Testing six moments of three qubits

X, Y, Z are Pauli matrices. Does any state have these means?
  (a) ⟨Z₁⟩ = 0, ⟨Z₃⟩ = −0.2, ⟨Z₁Z₂⟩ = −0.7, ⟨Z₂X₃⟩ = −0.4, ⟨Z₁Z₂X₃⟩ = 0.3, ⟨Z₁Z₂Z₃⟩ = −0.6
  (b) ⟨Z₁⟩ = 0.1, ⟨Z₃⟩ = 0.8, ⟨Z₁Z₂⟩ = −0.1, ⟨Z₂X₃⟩ = −0.3, ⟨Z₁Z₂X₃⟩ = −0.3, ⟨Z₁Z₂Z₃⟩ = 0.4
  (c) ⟨Z₁⟩ = −1, ⟨Z₃⟩ = −0.3, ⟨Z₁Z₂⟩ = 0.4, ⟨Z₂X₃⟩ = 0.3, ⟨Z₁Z₂X₃⟩ = −0.1, ⟨Z₁Z₂Z₃⟩ = 0.2
  (d) ⟨Z₁⟩ = 0.4, ⟨Z₃⟩ = 0, ⟨Z₁Z₂⟩ = 0.5, ⟨Z₂X₃⟩ = 0.3, ⟨Z₁Z₂X₃⟩ = 0.7, ⟨Z₁Z₂Z₃⟩ = 0.7

(a) For A = x₁ + x₂·Z₁ + x₃·Z₂X₃ + x₄·iZ₁Y₃ + x₅·iZ₂Y₃ with real x, every state has ⟨A†A⟩ = xᵀMx ≥ 0. Here Mᵢⱼ is the real part of ⟨Oᵢ†Oⱼ⟩, for the operators O in A:
  M₁₁ = 1; M₁₂ = ⟨Z₁⟩; M₁₃ = ⟨Z₂X₃⟩; M₁₄ = 0; M₁₅ = 0
  M₂₂ = 1; M₂₃ = ⟨Z₁Z₂X₃⟩; M₂₄ = 0; M₂₅ = 0
  M₃₃ = 1; M₃₄ = −⟨Z₁Z₂Z₃⟩; M₃₅ = −⟨Z₃⟩
  M₄₄ = 1; M₄₅ = ⟨Z₁Z₂⟩
  M₅₅ = 1
With the given numbers, M = [[1, 0, −0.4, 0, 0], [0, 1, 0.3, 0, 0], [−0.4, 0.3, 1, 0.6, 0.2], [0, 0, 0.6, 1, −0.7], [0, 0, 0.2, −0.7, 1]]. No principal 2 × 2 minor is negative. Completing squares,
  10xᵀMx = (2/5)(5x₁ − 2x₃)² + (1/10)(10x₂ + 3x₃)² + (1/10)(6x₃ + 10x₄ − 7x₅)² + (1/390)(39x₃ + 62x₅)² − (371/78)x₅².

The squared forms are independent, so a negative coefficient makes xᵀMx negative for some x, and no state has these means. For example, A = 1 + 2Z₂X₃ − 2iZ₁Y₃ − 2iZ₂Y₃ demands 13 + 4⟨Z₂X₃⟩ + 8⟨Z₁Z₂Z₃⟩ + 8⟨Z₃⟩ + 8⟨Z₁Z₂⟩ ≥ 0, but 13 + 4·(−0.4) + 8·(−0.6) + 8·(−0.2) + 8·(−0.7) = −0.6.

(b) With the given numbers, M = [[1, 0.1, −0.3, 0, 0], [0.1, 1, −0.3, 0, 0], [−0.3, −0.3, 1, −0.4, −0.8], [0, 0, −0.4, 1, −0.1], [0, 0, −0.8, −0.1, 1]]. Completing squares,
  10xᵀMx = (1/10)(10x₁ + x₂ − 3x₃)² + (9/110)(11x₂ − 3x₃)² + (1/10)(−4x₃ + 10x₄ − x₅)² + (1/110)(−28x₃ + 33x₅)² − (4/11)x₃².

No state has these means: A = 1 + Z₁ + 4Z₂X₃ + 2iZ₁Y₃ + 3iZ₂Y₃ demands 31 + 2⟨Z₁⟩ + 8⟨Z₂X₃⟩ + 8⟨Z₁Z₂X₃⟩ − 16⟨Z₁Z₂Z₃⟩ − 24⟨Z₃⟩ + 12⟨Z₁Z₂⟩ ≥ 0, but 31 + 2·0.1 + 8·(−0.3) + 8·(−0.3) − 16·0.4 − 24·0.8 + 12·(−0.1) = −0.4.

(c) With the given numbers, M = [[1, −1, 0.3, 0, 0], [−1, 1, −0.1, 0, 0], [0.3, −0.1, 1, −0.2, 0.3], [0, 0, −0.2, 1, 0.4], [0, 0, 0.3, 0.4, 1]]. Completing squares,
  10xᵀMx = (2/5)(−x₃ + 5x₄ + 2x₅)² + (1/210)(19x₃ + 42x₅)² + (1/10)(10x₁ − 10x₂ + 3x₃)² + (1/76965)(210x₂ + 733x₃)² − (420/733)x₂².

No state has these means: A = 3 + 3Z₁ − Z₂X₃ demands 19 + 18⟨Z₁⟩ − 6⟨Z₂X₃⟩ − 6⟨Z₁Z₂X₃⟩ ≥ 0, but 19 + 18·(−1) − 6·0.3 − 6·(−0.1) = −0.2.

(d) With the given numbers, M = [[1, 0.4, 0.3, 0, 0], [0.4, 1, 0.7, 0, 0], [0.3, 0.7, 1, −0.7, 0], [0, 0, −0.7, 1, 0.5], [0, 0, 0, 0.5, 1]]. Completing squares,
  10xᵀMx = (5/2)(x₄ + 2x₅)² + (1/30)(−14x₃ + 15x₄)² + (1/10)(10x₁ + 4x₂ + 3x₃)² + (1/210)(42x₂ + 29x₃)² − (151/105)x₃².

No state has these means: A = Z₁ − 2Z₂X₃ − 2iZ₁Y₃ + iZ₂Y₃ demands 10 − 4⟨Z₁Z₂X₃⟩ − 8⟨Z₁Z₂Z₃⟩ + 4⟨Z₃⟩ − 4⟨Z₁Z₂⟩ ≥ 0, but 10 − 4·0.7 − 8·0.7 − 4·0.5 = −0.4.